A sum of squares for free fermions on a strip of three triangles

The c are fermion operators, and n = c†c. There are N particles. Enclose the lowest eigenvalue E₀ of
  (a) H = (2c†₁c₂ − 2c†₁c₃ − 2c†₂c₃ − 3c†₂c₄ + 2c†₃c₄ + 2c†₃c₅ + 2c†₄c₅ + h.c.); N = 2
  (b) H = −2n₁ − 2n₅ − (3c†₁c₂ + c†₁c₃ + 3c†₂c₃ − c†₂c₄ + 3c†₃c₄ + c†₃c₅ + 3c†₄c₅ + h.c.); N = 3

Bounds are rounded outwards (lower ones down, upper ones up). Unless stated otherwise, percentages come from the rounded numbers as printed.

(a) The aim is to write the energy as a constant plus squares A†A, whose means cannot be negative. H is unchanged by complex conjugation. Average the ground state over the group that this generates, and write ≃ between operators that then have equal means. Then H ≃ 4c†₁c₂ − 4c†₁c₃ − 4c†₂c₃ − 6c†₂c₄ + 4c†₃c₄ + 4c†₃c₅ + 4c†₄c₅. Take
  A₁ = 9c₁ + 9c₂ − 6c₃ − 4c₄
    A₁†A₁ = 81n₁ + 81n₂ + 36n₃ + 16n₄ + (81c†₁c₂ − 54c†₁c₃ − 36c†₁c₄ − 54c†₂c₃ − 36c†₂c₄ + 24c†₃c₄ + h.c.) ≃ 81n₁ + 81n₂ + 36n₃ + 16n₄ + 162c†₁c₂ − 108c†₁c₃ − 72c†₁c₄ − 108c†₂c₃ − 72c†₂c₄ + 48c†₃c₄
  A₂ = c₁ + 4c₂ − 6c₃ − 7c₄ − 6c₅
    A₂†A₂ = n₁ + 16n₂ + 36n₃ + 49n₄ + 36n₅ + (4c†₁c₂ − 6c†₁c₃ − 7c†₁c₄ − 6c†₁c₅ − 24c†₂c₃ − 28c†₂c₄ − 24c†₂c₅ + 42c†₃c₄ + 36c†₃c₅ + 42c†₄c₅ + h.c.) ≃ n₁ + 16n₂ + 36n₃ + 49n₄ + 36n₅ + 8c†₁c₂ − 12c†₁c₃ − 14c†₁c₄ − 12c†₁c₅ − 48c†₂c₃ − 56c†₂c₄ − 48c†₂c₅ + 84c†₃c₄ + 72c†₃c₅ + 84c†₄c₅
  A₃ = 7c†₁ − 6c†₂ + 6c†₃ − 8c†₄
    A₃†A₃ = 185 − 49n₁ − 36n₂ − 36n₃ − 64n₄ + (42c†₁c₂ − 42c†₁c₃ + 56c†₁c₄ + 36c†₂c₃ − 48c†₂c₄ + 48c†₃c₄ + h.c.) ≃ 185 − 49n₁ − 36n₂ − 36n₃ − 64n₄ + 84c†₁c₂ − 84c†₁c₃ + 112c†₁c₄ + 72c†₂c₃ − 96c†₂c₄ + 96c†₃c₄
  A₄ = c†₁ + 4c†₂ + 4c†₃ + 3c†₄ − 4c†₅
    A₄†A₄ = 58 − n₁ − 16n₂ − 16n₃ − 9n₄ − 16n₅ − (4c†₁c₂ + 4c†₁c₃ + 3c†₁c₄ − 4c†₁c₅ + 16c†₂c₃ + 12c†₂c₄ − 16c†₂c₅ + 12c†₃c₄ − 16c†₃c₅ − 12c†₄c₅ + h.c.) ≃ 58 − n₁ − 16n₂ − 16n₃ − 9n₄ − 16n₅ − 8c†₁c₂ − 8c†₁c₃ − 6c†₁c₄ + 8c†₁c₅ − 32c†₂c₃ − 24c†₂c₄ + 32c†₂c₅ − 24c†₃c₄ + 32c†₃c₅ + 24c†₄c₅
  (Σn − 2) = −2 + n₁ + n₂ + n₃ + n₄ + n₅, whose mean is 0
Let W = A₁†A₁ + 2A₂†A₂ + A₃†A₃ + 3A₄†A₄ − 24(Σn − 2), and compare it with the energy term by term:
operator | coefficient in W | in 60H
c†₁c₂ | 162 + 2·8 + 84 + 3·(−8) = 238 | 240
c†₁c₃ | −108 + 2·(−12) − 84 + 3·(−8) = −240 | −240
c†₂c₃ | −108 + 2·(−48) + 72 + 3·(−32) = −228 | −240
c†₂c₄ | −72 + 2·(−56) − 96 + 3·(−24) = −352 | −360
c†₃c₄ | 48 + 2·84 + 96 + 3·(−24) = 240 | 240
c†₃c₅ | 2·72 + 3·32 = 240 | 240
c†₄c₅ | 2·84 + 3·24 = 240 | 240
n₁ | 81 + 2 − 49 + 3·(−1) − 24 = 7 | 0
c†₁c₄ | −72 + 2·(−14) + 112 + 3·(−6) = −6 | 0
n₂ | 81 + 2·16 − 36 + 3·(−16) − 24 = 5 | 0
n₃ | 36 + 2·36 − 36 + 3·(−16) − 24 = 0 | 0
n₄ | 16 + 2·49 − 64 + 3·(−9) − 24 = −1 | 0
c†₁c₅ | 2·(−12) + 3·8 = 0 | 0
c†₂c₅ | 2·(−48) + 3·32 = 0 | 0
n₅ | 2·36 + 3·(−16) − 24 = 0 | 0
1 | 185 + 3·58 − 24·(−2) = 407 | 0
So 60H ≃ W − 407 − 7n₁ − 5n₂ + n₄ + 2c†₁c₂ + 6c†₁c₄ − 12c†₂c₃ − 8c†₂c₄. As ⟨W⟩ ≥ 0 and products of n's have means in [0, 1] and the other terms in [−½, ½], E₀ ≥ (−407 − 7 − 5 − 1 − 3 − 6 − 4)/60 = −433/60 ≥ −7.2167.

For an upper bound, take the state (unnormalized; a ket lists its sites' occupations, and its own creation operators stand in the order of those sites):
  4|11000⟩ + 3|10100⟩ + 3|10010⟩ − 4|10001⟩ − 6|01100⟩ + 2|01010⟩ + 3|01001⟩ + 6|00110⟩ − 3|00101⟩ + 4|00011⟩ on sites 1, 2, 3, 4 and 5, with ⟨c†₁c₂⟩ = ⟨c†₄c₅⟩ = −3/20, ⟨c†₁c₃⟩ = 27/80, ⟨c†₂c₃⟩ = 3/32, ⟨c†₂c₄⟩ = 3/8, ⟨c†₃c₄⟩ = −3/32, ⟨c†₃c₅⟩ = −27/80
This gives 8·(−3/20) − 4·(27/80) − 4·(3/32) − 6·(3/8) + 4·(−3/32) + 4·(−27/80) = −69/10 from the hopping. So ⟨H⟩ = −69/10 = −6.9.

Hence −7.2167 ≤ E₀ ≤ −6.9, a gap of 4.6% of the energy that the trial state gains by hopping (6.9). Numerically (uncertified) E₀ ≈ −6.9167, so the lower bound has 95% of the slack. Of the unrounded lower bound's slack in the ground state, in shares rounded to add up, the squares in turn hold 5%, 2%, under 1%, 2%, and the leftover terms 91%.

(b) H is unchanged by complex conjugation and the site permutation (1 5)(2 4). Average the ground state over the group that these generate, and write ≃ between operators that then have equal means. Then H ≃ −4n₁ − 12c†₁c₂ − 4c†₁c₃ − 12c†₂c₃ + 2c†₂c₄. Take
  A₁ = 3c₁ − 6c₂ + 6c₃ − 4c₄
    A₁†A₁ = 9n₁ + 36n₂ + 36n₃ + 16n₄ − (18c†₁c₂ − 18c†₁c₃ + 12c†₁c₄ + 36c†₂c₃ − 24c†₂c₄ + 24c†₃c₄ + h.c.) ≃ 9n₁ + 52n₂ + 36n₃ − 36c†₁c₂ + 36c†₁c₃ − 24c†₁c₄ − 120c†₂c₃ + 48c†₂c₄
  A₂ = 3c†₁ − 3c†₃ − 2c†₄
    A₂†A₂ = 22 − 9n₁ − 9n₃ − 4n₄ + (9c†₁c₃ + 6c†₁c₄ − 6c†₃c₄ + h.c.) ≃ 22 − 9n₁ − 4n₂ − 9n₃ + 18c†₁c₃ + 12c†₁c₄ − 12c†₂c₃
  A₃ = 4c†₃ + 6c†₄ + 7c†₅
    A₃†A₃ = 101 − 16n₃ − 36n₄ − 49n₅ − (24c†₃c₄ + 28c†₃c₅ + 42c†₄c₅ + h.c.) ≃ 101 − 49n₁ − 36n₂ − 16n₃ − 84c†₁c₂ − 56c†₁c₃ − 48c†₂c₃
  (Σn − 3) ≃ −3 + 2n₁ + 2n₂ + n₃, whose mean is 0
Let W = A₁†A₁ + 2A₂†A₂ + 3A₃†A₃ + 30(Σn − 3):
operator | in W | in 24H
c†₁c₂ | −36 + 3·(−84) = −288 | −288
c†₁c₃ | 36 + 2·18 + 3·(−56) = −96 | −96
c†₂c₃ | −120 + 2·(−12) + 3·(−48) = −288 | −288
c†₂c₄ | 48 | 48
n₁ | 9 + 2·(−9) + 3·(−49) + 30·2 = −96 | −96
c†₁c₄ | −24 + 2·12 = 0 | 0
n₂ | 52 + 2·(−4) + 3·(−36) + 30·2 = −4 | 0
n₃ | 36 + 2·(−9) + 3·(−16) + 30 = 0 | 0
1 | 2·22 + 3·101 + 30·(−3) = 257 | 0
So 24H ≃ W − 257 + 4n₂. Thus E₀ ≥ −257/24 ≥ −10.7084.

For an upper bound, take the state:
  2|11100⟩ + 3|11010⟩ + 4|11001⟩ + 4|10110⟩ + 7|10101⟩ + 4|10011⟩ + 2|01110⟩ + 4|01101⟩ + 3|01011⟩ + 2|00111⟩ on sites 1, 2, 3, 4 and 5, with ⟨c†₁c₂⟩ = ⟨c†₄c₅⟩ = 48/143, ⟨c†₁c₃⟩ = ⟨c†₃c₅⟩ = −14/143, ⟨c†₂c₃⟩ = ⟨c†₃c₄⟩ = 46/143, ⟨c†₂c₄⟩ = 0, ⟨n₁⟩ = ⟨n₅⟩ = 10/13
This gives −12·(48/143) − 4·(−14/143) − 12·(46/143) = −1072/143 from the hopping and −4·(10/13) = −40/13 from the site terms. So ⟨H⟩ = −1512/143 ≤ −10.5734.

Hence −10.7084 ≤ E₀ ≤ −10.5734, a gap of 1.8% of the energy that the trial state gains by hopping (7.497). Numerically E₀ ≈ −10.5960, so the lower bound has 83% of the slack. The squares hold 28%, 10%, 2%, and the leftover terms 60%.